The transverse-field Ising model on a polyhedron of 4 triangles, 8 quadrilaterals and 2 hexagons, at Γ = 4

With Pauli matrices on 16 sites, H = C − Γ Σ Xᵢ and C = Σ J ZᵢZⱼ over 28 bonds:
J = 1 on the path 1–2–…–16, 1–4, 1–5, 2–6, 3–6, 3–8, 4–16, 5–15, 7–10, 9–11, 9–13, 10–14, 12–14, 13–16
Bound the lowest energy E₀.

Bounds are rounded outwards (lower ones down, upper ones up), and the values g(b) are rounded down before they are summed. Errors come from the printed bounds.

C is least, −20, in 8 configurations, such as {1,4,6,8,10,11,13,15} down, which frustrates 1–4, 2–3, 10–11, 12–14. So −20 − 16×4 = −84 ≤ E₀ ≤ −64, the energy with every X = 1. Give each site half of its bonds' energy, of size at most ½Σ|J|. Xᵢ anticommutes with that, so E₀ ≥ −8×√(4² + 1.5²) − 8×√(4² + 2²) ≥ −69.954.

No off-diagonal element is positive, so E₀ ≥ min Hψ/ψ over configurations, for any ψ > 0 (Barta). Take ψ = r^(C/2) with r = 0.8903. If flipping site i raises C by 2bᵢ, then Hψ/ψ = Σ g(bᵢ) with g(b) = −b/2 − 4×0.8903ᵇ, which is at least −4.514 at b = 4, −4.323 at 3, −4.171 at 2, −4.062 at 1, −4 at 0, −3.993 at −1, −4.047 at −2, −4.169 at −3, −4.367 at −4. The worst configuration at 7 of the 23 values of C:
C | configurations | down spins of the worst | Hψ/ψ
−20 | 8 | {1,4,6,8,10,11,13,15} | 4g(4) + 4g(3) + 4g(2) + 4g(1) ≥ −68.28
−18 | 16 | {1,4,6,8,10,13,15} | 4g(4) + 4g(3) + 4g(2) + 2g(1) + 2g(−1) ≥ −68.142
−16 | 58 | {4,6,8,10,13,15} | 4g(4) + 4g(3) + 4g(2) + 4g(−1) ≥ −68.004
−6 | 5136 | {1,6,8,10,15} | 2g(4) + 4g(3) + g(2) + g(1) + 3g(0) + 2g(−1) + g(−2) + g(−3) + g(−4) ≥ −67.122
2 | 9392 | {2,4,8,15} | g(4) + 3g(3) + g(2) + 2g(1) + g(0) + g(−1) + 3g(−2) + 2g(−3) + 2g(−4) ≥ −66.984
10 | 1584 | {2,4,5} | 2g(3) + 2g(2) + 2g(0) + 2g(−1) + 4g(−3) + 4g(−4) ≥ −67.118
28 | 2 | {} | 8g(−3) + 8g(−4) ≥ −68.288
The other 16 values of C give at least −67.626, so Barta's bound is E₀ ≥ −68.288.

The eigenvector certifies −65.71952 ≤ E₀ ≤ −65.71951. It has mean X ≈ 0.97, and weight ≈ 0.0016 on the 8 minima of C. Optimized Barta and Rayleigh bounds, with sizes counted after symmetry, and errors from that upper end relative to the 1.71951 that it gains below −64:
  log ψ ∝ C (1 parameter): −68.273 (149%) and −65.697 (1.3%)
  a weight per bond (6 parameters): −67.641 (112%) and −65.699 (1.2%)
  + ZᵢZⱼ at distance 2 (12 parameters, 0.2 s): −65.980 (15%) and −65.71881 (0.041%)
  + all ZᵢZⱼ (23 parameters, 0.3 s): −65.833 (6.6%) and −65.71943 (<0.01%)
  + any function of each bᵢ (27 parameters, 0.4 s): −65.760 (2.4%) and −65.71949 (<0.01%)
Minimizing ⟨H⟩ subject only to ⟨O†O⟩ ≥ 0 needs no enumeration. It gives −65.757 (2.2%; 72 moments) with O spanned by 1 and single Paulis, −65.757 (2.2%; 176 moments) with bond ZZ too and −65.72028 (0.045%; 1279 moments, 2 s) with all bond strings.

The two simple lower bounds at other fields, each retuned, with wC shared out among the sites and the rest bounded by C's minimum:
Γ | w | anticommutation ≥ | r | Barta ≥ | E₀ ≤
0.25 | 0.15 | −22.82 | 0.5 | −20.94 | −20.37
1 | 0.6 | −31.26 | 0.7051 | −27.21 | −24.64
3 | 1 | −55.68 | 0.8605 | −53.44 | −50.31
10 | 1 | −162.48 | 0.9524 | −161.85 | −160.68